Local energies for hard-core bosons on a graph of six sites and 13 bonds

The bonds ⟨ij⟩ are 1–2, 1–3, 1–4, 1–5, 2–3, 2–4, 2–5, 3–4, 3–5, 3–6, 4–5, 4–6, 5–6. N bosons, at most one to a site, have H = Σ [V nᵢnⱼ − t(bᵢ†bⱼ + bⱼ†bᵢ)]. Enclose the lowest eigenvalue E₀ for
  (a) N = 3; t = 3 on 1–2, 1 on 3–6, 4–6, 5–6 and 2 elsewhere; V = −2 on 1–2, −4 on 3–6, 4–6, 5–6 and 3 elsewhere
  (b) N = 3; t = 2 on 1–2, 3–4, 3–5, 4–5 and 1 elsewhere; V = 3 on 3–4, 3–5, 4–5, 8 on 1–2, 3–6, 4–6, 5–6 and 6 elsewhere
  (c) N = 3; t = 2; V = 1

Bounds are rounded outwards (lower ones down, upper ones up). Percentages come from the rounded numbers as printed.

(a) No off-diagonal element is positive, so by Perron–Frobenius some ground state is nonnegative and has every symmetry. Up to the site permutations (3 4 5), (1 2) and (3 4), the amplitudes (with their weights) are ψ₁ on 111000 (3), ψ₂ on 110001 (1), ψ₃ on 101100 (6), ψ₄ on 101001 (6), ψ₅ on 001110 (1), ψ₆ on 001101 (3). The weight w counts the configurations that share an amplitude. H is symmetric for the squared norm Σ wψ², and ⟨H⟩ = Σ wψ(Hψ)/Σ wψ². On the amplitudes, H acts as
  (Hψ)₁ = −ψ₂ − 8ψ₃
  (Hψ)₂ = −3ψ₁ − 2ψ₂ − 12ψ₄
  (Hψ)₃ = −4ψ₁ + 2ψ₃ − 2ψ₄ − 2ψ₅
  (Hψ)₄ = −2ψ₂ − 2ψ₃ − 8ψ₄ − 4ψ₆
  (Hψ)₅ = −12ψ₃ + 9ψ₅ − 3ψ₆
  (Hψ)₆ = −8ψ₄ − ψ₅ − 9ψ₆
The row sums are −9, −17, −6, −16, −6, −18, so E₀ ≥ −18 (Gershgorin).

For any positive ψ, the lowest level is a weighted average of the entry-by-entry ratios Hψ/ψ, as the overlap of ψ with that nonnegative ground state shows. So the least ratio is a lower bound (Barta), while ⟨H⟩ is an upper bound. ψ = (1, 4, 1, 4, 2, 5) gives Hψ = (−12, −59, −14, −62, −9, −79), with ratios −12, −14.75, −14, −15.5, −4.5, −15.8. The least gives E₀ ≥ −79/5 = −15.8, and ⟨H⟩ = (−36 − 236 − 84 − 1488 − 18 − 1185)/(3 + 16 + 6 + 96 + 4 + 75) = −15.235.

ψ = (3, 14, 3, 15, 4, 19) gives Hψ = (−38, −217, −44, −230, −57, −295), with ratios of about −12.67, −15.5, −14.67, −15.33, −14.25, −15.53. The least gives E₀ ≥ −295/19 ≥ −15.5264, and ⟨H⟩ = (−342 − 3038 − 792 − 20700 − 228 − 16815)/(27 + 196 + 54 + 1350 + 16 + 1083) ≤ −15.3760.

ψ = (7, 41, 8, 44, 11, 57) gives Hψ = (−105, −631, −122, −678, −168, −876), with ratios of about −15, −15.39, −15.25, −15.41, −15.27, −15.37. The least gives E₀ ≥ −339/22 ≥ −15.4091, and ⟨H⟩ = (−2205 − 25871 − 5856 − 178992 − 1848 − 149796)/(147 + 1681 + 384 + 11616 + 121 + 9747) ≤ −15.3852.

Hence −15.4091 ≤ E₀ ≤ −15.3852, a gap of 0.23% of the trial energy's depth below the best unsymmetrized configuration (at −5). Numerically (uncertified) E₀ ≈ −15.3854, so the lower bound has over 99% of the slack.

(b) Now
  (Hψ)₁ = 16ψ₁ − ψ₂ − 4ψ₃
  (Hψ)₂ = −3ψ₁ + 8ψ₂ − 6ψ₄
  (Hψ)₃ = −2ψ₁ + 9ψ₃ − 2ψ₄ − ψ₅
  (Hψ)₄ = −ψ₂ − 2ψ₃ + 8ψ₄ − 2ψ₆
  (Hψ)₅ = −6ψ₃ + 9ψ₅ − 3ψ₆
  (Hψ)₆ = −4ψ₄ − ψ₅ + 15ψ₆
The row sums are 11, −1, 4, 3, 0, 10, so E₀ ≥ −1.

ψ = (1, 3, 2, 2, 3, 1) gives Hψ = (5, 9, 9, 7, 12, 4), with ratios 5, 3, 4.5, 3.5, 4, 4. The least gives E₀ ≥ 3, and ⟨H⟩ = (15 + 27 + 108 + 84 + 36 + 12)/(3 + 9 + 24 + 24 + 9 + 3) = 47/12 ≤ 3.9167.

ψ = (4, 17, 8, 10, 12, 5) gives Hψ = (15, 64, 32, 37, 45, 23), with ratios of about 3.75, 3.76, 4, 3.7, 3.75, 4.6. The least gives E₀ ≥ 37/10 = 3.7, and ⟨H⟩ = (180 + 1088 + 1536 + 2220 + 540 + 345)/(48 + 289 + 384 + 600 + 144 + 75) = 5909/1540 ≤ 3.8371.

ψ = (17, 74, 33, 43, 50, 20) gives Hψ = (66, 283, 127, 164, 192, 78), with ratios of about 3.88, 3.82, 3.85, 3.81, 3.84, 3.9. The least gives E₀ ≥ 164/43 ≥ 3.8139, and ⟨H⟩ = (3366 + 20942 + 25146 + 42312 + 9600 + 4680)/(867 + 5476 + 6534 + 11094 + 2500 + 1200) ≤ 3.8324.

Hence 3.8139 ≤ E₀ ≤ 3.8324, a gap of 0.44% of the trial energy's depth below the best unsymmetrized configuration (at 8). Numerically E₀ ≈ 3.8323, so the lower bound has over 99% of the slack.

(c) Now
  (Hψ)₁ = −ψ₁ − 2ψ₂ − 8ψ₃
  (Hψ)₂ = −6ψ₁ + ψ₂ − 12ψ₄
  (Hψ)₃ = −4ψ₁ − 3ψ₃ − 4ψ₄ − 2ψ₅
  (Hψ)₄ = −2ψ₂ − 4ψ₃ − 4ψ₄ − 4ψ₆
  (Hψ)₅ = −12ψ₃ + 3ψ₅ − 6ψ₆
  (Hψ)₆ = −8ψ₄ − 2ψ₅ − ψ₆
The row sums are −11, −17, −13, −14, −15, −11, so E₀ ≥ −17.

ψ = (4, 6, 5, 5, 5, 4) gives Hψ = (−56, −78, −61, −68, −69, −54), with ratios −14, −13, −12.2, −13.6, −13.8, −13.5. The least gives E₀ ≥ −14, and ⟨H⟩ = (−672 − 468 − 1830 − 2040 − 345 − 648)/(48 + 36 + 150 + 150 + 25 + 48) = −6003/457 ≤ −13.1356.

ψ = (9, 13, 10, 11, 11, 9) gives Hψ = (−115, −173, −132, −146, −141, −119), with ratios of about −12.78, −13.31, −13.2, −13.27, −12.82, −13.22. The least gives E₀ ≥ −173/13 ≥ −13.3077, and ⟨H⟩ = (−3105 − 2249 − 7920 − 9636 − 1551 − 3213)/(243 + 169 + 600 + 726 + 121 + 243) ≤ −13.1655.

ψ = (21, 32, 24, 27, 26, 22) gives Hψ = (−277, −418, −316, −356, −342, −290), with ratios of about −13.19, −13.06, −13.17, −13.19, −13.15, −13.18. The least gives E₀ ≥ −277/21 ≥ −13.1905, and ⟨H⟩ = (−17451 − 13376 − 45504 − 57672 − 8892 − 19140)/(1323 + 1024 + 3456 + 4374 + 676 + 1452) = −1409/107 ≤ −13.1682.

Hence −13.1905 ≤ E₀ ≤ −13.1682, a gap of 0.16% of the trial energy's depth below the best unsymmetrized configuration (at 1). Numerically E₀ ≈ −13.1683, so the lower bound has over 99% of the slack.